Two-electron density-matrix bounds for cyclopropenethione (C₃H₂S), (12e, 12o)

The model geometry is planar C2v, with these bond lengths in Å: C1–S 1.62; C1–C2, C1–C3 1.43; C2–C3 1.33; C2–H1, C3–H2 1.09. Angle: H1–C2–C1 151°. H is the Coulomb Hamiltonian of 12 electrons in the 12 natural orbitals of a ¹A₁ CASSCF/cc-pVDZ solution, with 12 inner orbitals (7 a₁, 1 b₁, 4 b₂) kept full. This finite model is defined by its integrals in double precision, and its lower bounds say nothing about the continuum.

Orbitals (C2v labels; main atomic weights):
1 (a₁): σ(C–C, C–H); C2/C3 2s 39%, H 1s 32%
2 (b₂): σ(C–H); H 1s 42%, C2/C3 2p 36%
3 (a₁): σ(C2–C3); C2/C3 2p 68%, C1 2s 9%
4 (a₁): σ(C1–S); S 3p 43%, C1 2p 20%, C2/C3 2p 19%
5 (b₁): π(C–S, C–C); C1 2p 40%, S 3p 39%
6 (b₁): π(C2–C3); C2/C3 2p 66%, S 3p 33%
7 (a₂): π*(C2–C3); C2/C3 2p 99%
8 (b₁): π*(C–S, C–C); C1 2p 56%, S 3p 28%
9 (b₂): σ*(C–C, C–H); C2/C3 2s 41%, C2/C3 2p 39%
10 (a₁): σ*(C1–S); S 3p 46%, C1 2s 23%
11 (a₁): σ*(C–H); H 1s 56%, C2/C3 2s 22%
12 (b₂): σ*(C–C, C–H); C2/C3 2p 51%, H 1s 38%

The determinant Φ with occupations |222222000000⟩ lies at −512.2023 hartree. E is H's lowest singlet eigenvalue, in millihartree (mEh) from there, and −E will be called the correlation energy. How closely does each positivity condition bound E, and what does it forbid?

Energy bounds are rounded outwards (lower ones down, upper ones up). The gaps and percentages that follow come from the printed numbers, and are rounded down where marked ≥.

⟨H⟩ is linear in the one- and two-electron density matrices (the moments), so its minimum under conditions that every state obeys is a lower bound, here certified in interval arithmetic. The minimizing moments are called the optimum. With annihilators a, occupations n = a†a and their total N, ⟨B†B⟩ ≥ 0 for any linear combination B of monomials aa (D), a†a† (Q) or a†a (G). For aaa (T1) or a†aa (T2), the three-electron terms cancel in ⟨B†B + BB†⟩ ≥ 0. The moments are spin-invariant, and obey the sum rules ⟨X(N − 12)⟩ = ⟨XS_z⟩ = 0 for X = 1 or a†a. So the 12 electrons form 21 singlet and 45 triplet pairs, as do the 12 holes. The 1,464 distinct moments fill blocks of these sizes.
operators | A₁ | A₂ | B₁ | B₂
D, Q, spin 0 | 28 | 14 | 18 | 18
D, Q, spin 1 | 16 | 14 | 18 | 18
G, spin 0 | 44 | 28 | 36 | 36
G, spin 1 | 44 | 28 | 36 | 36
T1, spin 1/2 | 153 | 133 | 143 | 143
T1, spin 3/2 | 49 | 61 | 55 | 55
T2, spin 1/2 | 464 | 400 | 432 | 432
T2, spin 3/2 | 202 | 194 | 198 | 198

H couples Φ by V = 98 mEh to a function with occupations |222220200000⟩ that lies Δ = 773 above it, so those two alone reach about Δ/2 − √(V² + Δ²/4) = −12. Full CI (57,088 ¹A₁ functions) gives a state Ψ with the leading weights |222222000000⟩ 0.908, |222220200000⟩ 0.011, |222202020000⟩ 0.0088, |222112010100⟩ 0.0076, |222211200000⟩ 0.0055, |221221101000⟩ 0.0037 and occupations 1.981, 1.980, 1.977, 1.972, 1.956, 1.941, 0.054, 0.053, 0.026, 0.025, 0.019, 0.016. Ψ proves E ≤ −139.907 and is numerically exact, so a lower bound's gap to that is its own slack. Among cheaper upper bounds, CISD (193 functions) gives −128.9, CISDT (1,523 functions) gives −130.4 and CISDTQ (7,198 functions) gives −139.45.

In the ladder, Pauli caps each spin orbital at one electron. An eigenvalue is the least value of a condition's mean square over B with coefficients of norm 1, and the last column has those below −10⁻⁵ of the next two conditions, at each optimum.
conditions | E ≥ | gap | gap over −E | seconds | eigenvalues
D | −8919 | 8779.093 | 6275% | 1.4 | Q −5.0, G −30
D+Pauli | −6600 | 6460.093 | 4617% | 1.3 | Q −1.0, G −8.7
DQ | −2738 | 2598.093 | 1857% | 1.4 | G −4.9, T1 −0.50
DG | −174.2 | 34.293 | 25% | 2.0 | Q −0.031, T1 −0.033
DQG | −165.9 | 25.993 | 19% | 2.1 | T1 −0.017, T2 −0.031
DQG+T1 | −147.86 | 7.953 | 5.7% | 7.3 | T2 −0.0046
DQG+T2 | −140.640 | 0.733 | 0.52% | 54 | T1 −0.00003
DQG+T1+T2 | −140.633 | 0.726 | 0.52% | 64 | –

D alone lets orbital 4 [σ(C1–S)] hold 5.42 electrons, and Pauli closes 26% of the D gap.

The D+Pauli optimum violates Q, for example on orbitals 1 [σ(C–C, C–H)] and 3 [σ(C2–C3)]. For B = a†₁↑a†₃↑, B†B = (1−n₁↑)(1−n₃↑) = 1 − n₁↑ − n₃↑ + n₁↑n₃↑ has the rounded mean 0.000 in Ψ, but −0.816 in that optimum. In all, Q closes 60% of the D+Pauli gap. Imposing this inequality alone gives E ≥ −6526, or 1.9% of the gain from Q. All of Q on these 2 orbitals gives E ≥ −6468, or 3.4% of that gain.

The DQ optimum violates G, for example on orbitals 11 [σ*(C–H)] and 12 [σ*(C–C, C–H)]. Take B₁ = a†₁₂↑a₁₁↓ and B₂ = a†₁₁↑a₁₂↓.
rounded mean of | Ψ | DQ
B₁†B₁ = n₁₁↓(1−n₁₂↑) = n₁₁↓ − n₁₁↓n₁₂↑ | 0.007 | −0.079
B₂†B₂ = (1−n₁₁↑)n₁₂↓ = n₁₂↓ − n₁₁↑n₁₂↓ | 0.005 | −0.079
B₁†B₂ = a†₁₁↓a₁₂↑a†₁₁↑a₁₂↓ = −a†₁₁↑a†₁₁↓a₁₂↓a₁₂↑ | −0.003 | 1.183
The last column's −0.079 for B₁ is already impossible, and the cross term makes it worse. For B = B₁ − B₂, ⟨B†B⟩ = −0.079 − 0.079 − 2×1.183 = −2.524, against 0.018 in Ψ. In all, G closes 99% of the DQ gap. Imposing this 2×2 block alone gains next to nothing. All of G on these 2 orbitals gains next to nothing.

The DG optimum violates Q, for example on orbitals 5 [π(C–S, C–C)], 6 [π(C2–C3)] and 8 [π*(C–S, C–C)]. Take B₁ = a†₈↑a†₈↓, B₂ = a†₆↑a†₆↓ and B₃ = a†₅↑a†₅↓.
rounded mean of | Ψ | DG
B₁†B₁ = (1−n₈↑)(1−n₈↓) = 1 − n₈↑ − n₈↓ + n₈↑n₈↓ | 0.966 | 0.959
B₂†B₂ = (1−n₆↑)(1−n₆↓) = 1 − n₆↑ − n₆↓ + n₆↑n₆↓ | 0.017 | 0.026
B₃†B₃ = (1−n₅↑)(1−n₅↓) = 1 − n₅↑ − n₅↓ + n₅↑n₅↓ | 0.011 | 0.023
B₁†B₂ = a₈↓a₈↑a†₆↑a†₆↓ = a†₆↑a†₆↓a₈↓a₈↑ | −0.060 | −0.105
B₁†B₃ = a₈↓a₈↑a†₅↑a†₅↓ = a†₅↑a†₅↓a₈↓a₈↑ | −0.096 | −0.128
B₂†B₃ = a₆↓a₆↑a†₅↑a†₅↓ = a†₅↑a†₅↓a₆↓a₆↑ | 0.008 | −0.007
For B = B₁ + 3B₂ + 4B₃, the last column gives ⟨B†B⟩ = 0.959 + 9×0.026 + 16×0.023 − 6×0.105 − 8×0.128 − 24×0.007 = −0.261, against 0.359 in Ψ. In all, Q closes 24% of the DG gap. Imposing this 3×3 block alone gains next to nothing. All of Q on these 3 orbitals gives E ≥ −173.6, or 7.2% of the gain from Q.

The DQG optimum violates T1, for example on orbitals 5 [π(C–S, C–C)], 6 [π(C2–C3)] and 8 [π*(C–S, C–C)]. For B = a₈↑a₆↑a₅↑ (braces are anticommutators), {B†, B} = n₅↑n₆↑n₈↑ + (1−n₅↑)(1−n₆↑)(1−n₈↑) = 1 − n₅↑ − n₆↑ − n₈↑ + n₅↑n₆↑ + n₅↑n₈↑ + n₆↑n₈↑ has the mean 0.002 in Ψ, but −0.006 in that optimum. In all, T1 closes 69% of the DQG gap. Imposing this inequality alone gives E ≥ −165.7, or 1.1% of the gain from T1. All of T1 on these 3 orbitals gives E ≥ −165.4, or 2.8% of that gain.

The DQG optimum violates T2, for example on orbitals 5 [π(C–S, C–C)], 6 [π(C2–C3)], 7 [π*(C2–C3)] and 8 [π*(C–S, C–C)]. Take B₁ = a†₇↓a₈↑a₆↑ and B₂ = a†₇↓a₈↑a₅↑.
rounded mean of | Ψ | DQG
{B₁†, B₁} = n₆↑(1−n₇↓)n₈↑ + (1−n₆↑)n₇↓(1−n₈↑) = n₇↓ − n₆↑n₇↓ + n₆↑n₈↑ − n₇↓n₈↑ | 0.034 | 0.016
{B₂†, B₂} = n₅↑(1−n₇↓)n₈↑ + (1−n₅↑)n₇↓(1−n₈↑) | 0.013 | 0.001
{B₁†, B₂} = [(1−n₇↓)n₈↑ − n₇↓(1−n₈↑)]a†₆↑a₅↑ = −(n₇↓ − n₈↑)a†₆↑a₅↑ | 0.017 | 0.012
In the last column the cross term's size exceeds the Cauchy–Schwarz limit √(0.016×0.001) = 0.004. For B = B₁ − B₂, ⟨B†B + BB†⟩ = 0.016 + 0.001 − 2×0.012 = −0.007, against 0.013 in Ψ. In all, T2 closes 97% of the DQG gap. Imposing this 2×2 block alone gains next to nothing. All of T2 on these 4 orbitals gives E ≥ −164.5, or 5.5% of the gain from T2.

The DQG+T1 optimum violates T2, for example on orbitals 1 [σ(C–C, C–H)], 2 [σ(C–H)], 3 [σ(C2–C3)] and 6 [π(C2–C3)]. Take B₁ = a†₂↓a₆↑a₃↑, B₂ = a†₃↓a₆↑a₂↑, B₃ = a†₂↓a₆↑a₁↑ and B₄ = a†₁↓a₆↑a₂↑.
rounded mean of | Ψ | DQG+T1
{B₁†, B₁} = (1−n₂↓)n₃↑n₆↑ + n₂↓(1−n₃↑)(1−n₆↑) = n₂↓ − n₂↓n₃↑ − n₂↓n₆↑ + n₃↑n₆↑ | 0.00891 | 0.00812
{B₂†, B₂} = n₂↑(1−n₃↓)n₆↑ + (1−n₂↑)n₃↓(1−n₆↑) | 0.00831 | 0.00774
{B₃†, B₃} = n₁↑(1−n₂↓)n₆↑ + (1−n₁↑)n₂↓(1−n₆↑) | 0.00607 | 0.00480
{B₄†, B₄} = (1−n₁↓)n₂↑n₆↑ + n₁↓(1−n₂↑)(1−n₆↑) | 0.00498 | 0.00425
{B₁†, B₂} = −[n₆↑ + (1−n₆↑)]a†₃↑a†₃↓a₂↓a₂↑ = −a†₃↑a†₃↓a₂↓a₂↑ | −0.00174 | −0.00175
{B₁†, B₃} = [(1−n₂↓)n₆↑ − n₂↓(1−n₆↑)]a†₃↑a₁↑ = −(n₂↓ − n₆↑)a†₃↑a₁↑ | −0.00145 | −0.00171
{B₁†, B₄} = [n₆↑ + (1−n₆↑)]a†₁↓a†₃↑a₂↓a₂↑ = a†₁↓a†₃↑a₂↓a₂↑ | −0.00110 | −0.00067
{B₂†, B₃} = −[n₆↑ + (1−n₆↑)]a†₂↑a†₂↓a₃↓a₁↑ = −a†₂↑a†₂↓a₃↓a₁↑ | −0.00110 | −0.00067
{B₂†, B₄} = −[n₂↑n₆↑ − (1−n₂↑)(1−n₆↑)]a†₁↓a₃↓ = (1 − n₂↑ − n₆↑)a†₁↓a₃↓ | −0.00063 | −0.00116
{B₃†, B₄} = −[n₆↑ + (1−n₆↑)]a†₁↑a†₁↓a₂↓a₂↑ = −a†₁↑a†₁↓a₂↓a₂↑ | −0.00334 | −0.00401
For B = B₁ + B₂ + 3B₃ + 3B₄, the last column gives ⟨B†B + BB†⟩ = 0.00812 + 0.00774 + 9×0.00480 + 9×0.00425 − 2×0.00175 − 6×0.00171 − 6×0.00067 − 6×0.00067 − 6×0.00116 − 18×0.00401 = −0.00363, against 0.02739 in Ψ. In all, T2 closes 91% of the DQG+T1 gap. Imposing this 4×4 block alone gains next to nothing. All of T2 on these 4 orbitals gains next to nothing.

The optima's moments, here and above, are uncertified. In this selection, n with no arrow counts both spins, and S is an orbital's spin.
rounded mean of | Ψ | DQG+T1+T2 | DQG+T1 | DQG | DQ
n₁ | 1.981 | 1.981 | 1.980 | 1.976 | 1.000
n₂ | 1.980 | 1.980 | 1.978 | 1.974 | 1.000
n₃ | 1.977 | 1.976 | 1.974 | 1.974 | 1.000
n₄ | 1.972 | 1.971 | 1.968 | 1.968 | 1.000
n₅ | 1.956 | 1.955 | 1.955 | 1.945 | 1.000
n₆ | 1.941 | 1.940 | 1.934 | 1.919 | 1.000
n₇ | 0.054 | 0.055 | 0.061 | 0.074 | 1.000
n₈ | 0.053 | 0.054 | 0.057 | 0.066 | 1.000
n₉ | 0.026 | 0.026 | 0.029 | 0.030 | 1.000
n₁₀ | 0.025 | 0.026 | 0.028 | 0.030 | 1.000
n₁₁ | 0.019 | 0.019 | 0.021 | 0.024 | 1.000
n₁₂ | 0.016 | 0.016 | 0.016 | 0.019 | 1.000
a†₇↑a†₇↓a₆↓a₆↑ | −0.109 | −0.109 | −0.111 | −0.111 | 0.032
a†₈↑a†₈↓a₅↓a₅↑ | −0.096 | −0.096 | −0.102 | −0.121 | 0.186
a†₈↑a†₈↓a₆↓a₆↑ | −0.060 | −0.060 | −0.065 | −0.099 | −0.369
S₄·S₁₀ | −0.008 | −0.008 | −0.009 | −0.009 | −0.245
S₅·S₆ | −0.008 | −0.008 | −0.005 | −0.004 | 0.017

So −140.633 ≤ E ≤ −139.907. CISD provably holds at least 128.9/165.9 ≥ 77.6% of the correlation energy by DQG, and 128.9/140.633 ≥ 91.6% by DQG+T1+T2.